A one-dimensional cluster A₃B with contact forces

The real line holds three bosons A of mass 2 and one particle B of mass 1. H = Σpᵢ²/2mᵢ + Σgᵢⱼδ(xᵢ − xⱼ) over six pairs (ħ = 1), where g(AA) = −1 and g(AB) = −3. Is A₃B stable, and where is the bottom E of its spectrum?

Decimal bounds, including those on the margin of stability, are rounded outwards (lower ones down, upper ones up). Percentages come from the printed bounds.

A pair of reduced mass μ has the cusp exp(−κ|x|), with κ = −μg: κ(AA) = 1 × 1 = 1 and κ(AB) = 3 × 2/3 = 2. So A₂ is bound at −½ × 1 × 1 = −1/2 and AB is bound at −½ × 2 × 3 = −3.

Hall–Post: the internal kinetic energy is the sum of the pairs' relative ones with weights (mᵢ + mⱼ)/7, and each weight divides that pair's energy. That gives E ≥ −3 × (1/2)/(4/7) − 3 × 3/(3/7) = −189/8 = −23.6250.

Barta: E is at least the least Hψ/ψ of any positive ψ. The product ψ of the six cusps cancels every δ, and decays in each gap at the rate a = Σκ of the pairs spanning it. With vᵢ = −∂ᵢ ln ψ/mᵢ, the two orderings up to reflection have
ordering | a | v | Hψ/ψ = −Σ½mv² | probability
AAAB | 4, 6, 6 | −2, −1, 0, 6 | −4 − 1 − 18 = −23 | 2/5
AABA | 4, 6, 4 | −2, −1, 2, 2 | −4 − 1 − 2 − 4 = −11 | 3/5
The least value, in AAAB, proves E ≥ −23. The probabilities go as 1/Πa, and averaging gives E ≤ −79/5 = −15.8000.

The v need not be a gradient. Squaring ∂ᵢ + mᵢvᵢ proves E ≥ −max Σ½mv² whenever the separation speeds of two neighbours, before and after their exchange, add up to at least −2g: 2 for AA and 6 for AB. The optimum rounds to this, with v reversed and negated in mirror images.
ordering | v | Σ½mv²
AAAB | −1.83, −0.83, 0.17, 5.01 | 16.61675
AABA | −2.33, −1.33, 1.67, 2.83 | 16.60115
In AAAB, for instance, AA has 2 × 1 = 2 and AB has 4.84 + 1.16 = 6 with AABA. Hence E ≥ −16.61675.

For an upper bound, let the rate in a gap depend freely on the two groups that it separates: a = 4.5 for A–A₂B, 5.3 for B–A₃ and 6.3 for A₂–AB.
ordering | probability | v | Σ½mv² | contacts Σga
AAAB | 0.4592 | −2.25, −0.9, 0.5, 5.3 | 20.17 | −4.5 − 6.3 − 15.9 = −26.7
AABA | 0.5408 | −2.25, −0.9, 1.8, 2.25 | 12.56 | −4.5 − 18.9 − 13.5 = −36.9
The unrounded entries give E ≤ −16.1657, and sums of 3, 8 and 24 such functions, with identical particles told apart and then symmetrized, give −16.2556, −16.2952 and −16.3029 (0.78 s).

Against E ≤ −16.3029, relative gaps are 45% for Hall–Post, 41% for Barta and 1.9% for the unrounded v, whose bound is −16.6094 (5 ms). Uncertified, the optimum's multipliers (and the trial state) give probability 0.469 (0.517) to AABA and 0.531 (0.483) to AAAB, while ⟨δ⟩ is 2.32 (2.43) for AA and 2.92 (2.81) for AB.

The same bound on the fragments gives thresholds of at least −8.4162 for A + A₂B, −7/2 for A₂ + AB and −2 for B + A₃. So A₃B is stable, by at least 7.8867, or about 48% of |E|.